A Delsarte–Yudin test of 10 mutually unbiased bases in dimension 9 as a ground state of exp(−2r)/r on ℂP⁸

N = 90 pure states of a system with 9 levels act as classical particles. Unit vectors x and y have the distance r = √(1 − |⟨x,y⟩|²). The energy E sums exp(−2r)/r over all 4005 pairs, and E₀ is its minimum. The candidate is all 10 mutually unbiased bases that are known to exist here.

Bounds are rounded outwards (lower ones down, upper ones up).

A vector is orthogonal to the 8 others of its basis, and has squared overlap 1/9 with the 81 in other bases.

Write exp(−2r)/r as f(t), with t = |⟨x,y⟩|². The zonal polynomials of ℂP⁸ are P₁ = (9t − 1)/8, P₂ = (55t² − 20t + 1)/36, P₃ = (286t³ − 198t² + 33t − 1)/120, … Decimals are calculated from unrounded values, and then rounded.
t | partners n | f | P₁ | P₂ | P₃
0 | 8 | 0.1353352832 | −1/8 | 1/36 | −1/120
1/9 | 81 | 0.1609395315 | 0 | −11/729 | 56/10935
So E/N = ½ Σ n f = 7.05939216. The candidate's structure factors S_k = 1 + Σ n P_k are S₁ = 0, S₂ = 0, S₃ = 182/135, so it's a 2-design. Any configuration's S_k are sums of squares, and for h = Σ c_k P_k,
2E/N = 90c₀ − h(1) + Σ n (f − h) + Σ_(k≥1) c_k S_k.
A bound needs h ≤ f and c₁, c₂, … ≥ 0.

Equality needs h to touch f at each of the candidate's values of t, tangentially except at 0. That takes degree 2, which the design's strength covers. The divided differences of f at 0, 1/9, 1/9 are
order 0: 0.1353352832, 0.1609395315, 0.1609395315
order 1: 0.2304382343, 0.2612306376
order 2: 0.2771316295
Newton's products expand as
t = 1/9 + (8/9) P₁
t(t − 1/9) = 4/405 + (200/891) P₁ + (36/55) P₂
So h = 0.163676634 + 0.2670408614 P₁ + 0.1813952484 P₂. The slack f − h = t(t − 1/9)² f⁽³⁾(ξ)/6 is nonnegative, like every derivative of f.

Hence E₀/N ≥ (90c₀ − h(1))/2 ≈ (90 × 0.163676634 − 0.6121127438)/2. Both slack sums vanish exactly on the candidate, so it is a ground state, and 7.059392 ≤ E₀/N ≤ 7.059393. Newton's products have no negative coefficient on P₁, P₂, …, so the proof works for every f with nonnegative derivatives: the candidate is universally optimal in Cohn and Kumar's sense.

Lower degrees give 7.047 (degree 1, contacts at 0.101).